Three proposed lower bounds for three attracting masses, 2, 5 and 7

In the 3D continuum (ħ = 1), three particles with masses 2, 5 and 7 have
H = p₁²/4 + p₂²/10 + p₃²/14 − 1/r₁₂ − 2/r₁₃ − 2/r₂₃.
E is the bottom of the spectrum at zero total momentum.
Test these claims.
(a) With reduced masses 10/7, 14/9 and 35/12, no pair can lie below its own ground state, so E ≥ −5/7 − 28/9 − 35/6.
(b) The local energy of exp(−5r₁₂/7 − 14r₁₃/9 − 35r₂₃/12) is at least its value for a large triangle, where the 1/r terms vanish and no cosine exceeds 1: E ≥ (−5/7 − 28/9 − 35/6 − 20/9 − 5/3 − 70/27)/4.
(c) The local energy of exp(−10r₁₂/7 − 28r₁₃/9 − 35r₂₃/6) is −1217/126 − (20/9)·cos θ₁ − (5/3)·cos θ₂ − (70/27)·cos θ₃, with θᵢ the angle at i. A triangle's cosines sum to at most 3/2, at 60°, so E ≥ −1217/126 − (20/9 + 5/3 + 70/27)/2.

Final and intermediate bounds are rounded outwards (lower ones down, upper ones up) unless marked otherwise, with their coefficients rounded in the safe direction. The gap comes from the printed bounds.

1. A trial state. Any state's mean energy bounds E from above. Put r₁₂ = x + y, r₁₃ = x + z, r₂₃ = y + z, with volume r₁₂r₁₃r₂₃ dx dy dz. For the weight exp(−αx − βy − γz), let Π = αβγ. In units of 1/Π³, the overlap (the integral of 1) is 2(α + β + γ)(αβ + αγ + βγ) − 4Π, and the integral of 1/r₁₂ is 2α²β² + (α + β + γ)Π. By parts, ψ = e^(−F) has ⟨p²⟩ = ⟨∇²F⟩/2. Take ψ = exp(−r₁₂/2 − r₁₃ − 2r₂₃).
ψ² has (α, β, γ) = (3, 5, 6), Π = 90 and overlap 2·14·63 − 4·90 = 1404. 1/r₁₂ gives 2·15² + 1260 = 1710, 1/r₁₃ gives 2·18² + 1260 = 1908 and 1/r₂₃ gives 2·30² + 1260 = 3060.
Then p₁² gives (1/2)·1710 + 1908 = 2763, p₂² gives (1/2)·1710 + 2·3060 = 6975 and p₃² gives 1908 + 2·3060 = 8028. The kinetic energy is (1/4)·2763 + 0.1·6975 + (1/14)·8028 = 54927/28 and the net attraction is 1710 + 2·1908 + 2·3060 = 11646.
Multiplying the exponents by λ gives ⟨H⟩ ≤ 1.3973λ² − 8.2948λ. At λ ≈ 2.968, E ≤ −8.2948²/(4·1.3973) ≤ −12.31.

2. A bound that holds. Each of these momenta is conjugate to its pair's separation, and is squared using p₁ + p₂ + p₃ = 0:
k₁₂ = 3p₁/4 − p₂/4, k₁₂² = 3p₁²/4 + p₂²/4 − 3p₃²/16
k₁₃ = 0.8p₁ − p₃/5, k₁₃² = 0.8p₁² − 0.16p₂² + p₃²/5
k₂₃ = 2p₂/3 − p₃/3, k₂₃² = −2p₁²/9 + 2p₂²/3 + p₃²/3
The kinetic energy is at least 0.135k₁₂² + 0.228k₁₃² + 0.153k₂₃², term by term:
p₁²: (3/4)·0.135 + 0.8·0.228 − (2/9)·0.153 ≤ 1/4
p₂²: (1/4)·0.135 − 0.16·0.228 + (2/3)·0.153 ≤ 0.1
p₃²: −(3/16)·0.135 + 0.2·0.228 + (1/3)·0.153 ≤ 1/14
As ak² − g/r ≥ −g²/(4a), E ≥ −(1/0.135 + 4/0.228 + 4/0.153)/4 ≥ −12.78.

3. The claims.
(a) comes to −9.66 (rounded down), and is false: the trial state lies at least 2.65 below it. At zero total momentum the pairs' kinetic energies add up to the total only with the weights (mᵢ + mⱼ)/14, which are 1/2, 9/14 and 6/7.
(b) comes to −4.04 (rounded down), and is false: the trial state lies at least 8.27 below it. Those exponents are half the cusp values, so −1/(2r₁₂) − 1/r₁₃ − 1/r₂₃ is left over and the local energy has no lower bound.
(c) comes to −12.89 (rounded up). That's true, as E ≥ −12.78, but the argument fails. With unequal weights the equilateral triangle isn't the worst: the cosine terms reach ((70/27)·(20/9)/(5/3) + (70/27)·(5/3)/(20/9) + (20/9)·(5/3)/(70/27))/2 ≈ 3.415, not 3.241.

Result: −12.78 ≤ E ≤ −12.31. The gap is 3.8% of the trial state's total binding, 12.31.